The transverse-field Ising model on a 7-site fragment of the face-centred cubic lattice, at Γ = 1

With Pauli matrices on 7 sites, H = C − Γ Σ Xᵢ and C = Σ J ZᵢZⱼ over 10 bonds:
J = 2 on 2–5, 4–5
J = 1 on 2–4, 2–6, 4–7, 5–6, 5–7, 6–7
J = −1 on 1–2, 3–4
Bound the lowest energy E₀.

Bounds are rounded outwards (lower ones down, upper ones up), and the values g(b) are rounded down before they are summed. Errors come from the printed bounds.

C is least, −6, in 8 configurations, such as {3,4,6} down, which frustrates 2–5, 5–7. So −6 − 7×1 = −13 ≤ E₀ ≤ −7, the energy with every X = 1. Give each site half of its bonds' energy, of size at most ½Σ|J|. Xᵢ anticommutes with that, so E₀ ≥ −2×√(1² + 0.5²) − 2×√(1² + 1.5²) − 2×√(1² + 2.5²) − √(1² + 3²) ≥ −14.390. That ignores frustration. Sharing out only 0.25C, and bounding the rest by C's minimum, E₀ ≥ −0.75×6 − 2×√(1² + 0.125²) − 2×√(1² + 0.375²) − 2×√(1² + 0.625²) − √(1² + 0.75²) ≥ −12.261.

No off-diagonal element is positive, so E₀ ≥ min Hψ/ψ over configurations, for any ψ > 0 (Barta). Take ψ = r^(C/2) with r = 0.742. If flipping site i raises C by 2bᵢ, then Hψ/ψ = Σ g(bᵢ) with g(b) = −b/2 − 0.742ᵇ, which is at least −3.167 at b = 6, −2.725 at 5, −2.304 at 4, −1.909 at 3, −1.551 at 2, −1.242 at 1, −1 at 0, −0.848 at −1, −0.817 at −2, −0.948 at −3, −1.3 at −4, −1.947 at −5, −2.993 at −6. The worst configuration at each value of C:
C | configurations | down spins of the worst | Hψ/ψ
−6 | 8 | {3,4,6} | g(5) + g(3) + 4g(1) + g(0) ≥ −10.602
−4 | 24 | {5} | g(6) + 4g(1) + 2g(−1) ≥ −9.831
−2 | 28 | {1,5} | g(6) + 2g(1) + 4g(−1) ≥ −9.043
0 | 22 | {1,2} | g(5) + 2g(1) + 2g(−1) + g(−2) + g(−3) ≥ −8.67
2 | 20 | {1,2,3} | g(5) + g(1) + 2g(−1) + g(−2) + 2g(−3) ≥ −8.376
4 | 14 | {3,6} | g(3) + g(1) + 3g(−1) + g(−4) + g(−5) ≥ −8.942
6 | 4 | {1,3,6} | g(3) + 3g(−1) + g(−3) + g(−4) + g(−5) ≥ −8.648
8 | 2 | {} | 2g(1) + 4g(−3) + g(−6) ≥ −9.269
10 | 4 | {1} | g(1) + g(−1) + 3g(−3) + g(−5) + g(−6) ≥ −9.874
12 | 2 | {1,3} | 2g(−1) + 2g(−3) + 2g(−5) + g(−6) ≥ −10.479
So Barta's bound is E₀ ≥ −10.602.

The eigenvector certifies −9.47316 ≤ E₀ ≤ −9.47315. It has mean X ≈ 0.76, and weight ≈ 0.42 on the 8 minima of C. Optimized Barta and Rayleigh bounds, with sizes counted after symmetry, and errors from that upper end relative to the 2.47315 that it gains below −7:
  log ψ ∝ C (1 parameter): −10.595 (45%) and −9.360 (4.6%)
  a weight per bond (6 parameters): −10.026 (22%) and −9.400 (3.0%)
  + ZᵢZⱼ at distance 2 (10 parameters): −9.658 (7.5%) and −9.4640 (0.37%)
  + all ZᵢZⱼ (12 parameters): −9.592 (4.8%) and −9.4684 (0.19%)
  + any function of each bᵢ (18 parameters): −9.506 (1.3%) and −9.4721 (0.042%)
Minimizing ⟨H⟩ subject only to ⟨O†O⟩ ≥ 0 needs no enumeration. It gives −9.918 (18%; 40 moments) with O spanned by 1 and single Paulis, −9.843 (15%; 75 moments) with bond ZZ too and −9.4745 (0.055%; 325 moments, 0.1 s) with all bond strings.

The two simple lower bounds at other fields, each retuned, with wC shared out among the sites and the rest bounded by C's minimum:
Γ | w | anticommutation ≥ | r | Barta ≥ | E₀ ≤
0.25 | 0.05 | −7.58 | 0.572 | −6.89 | −6.40
3 | 0.8 | −24.77 | 0.8703 | −22.92 | −22.07
10 | 1 | −71.31 | 0.9536 | −70.71 | −70.37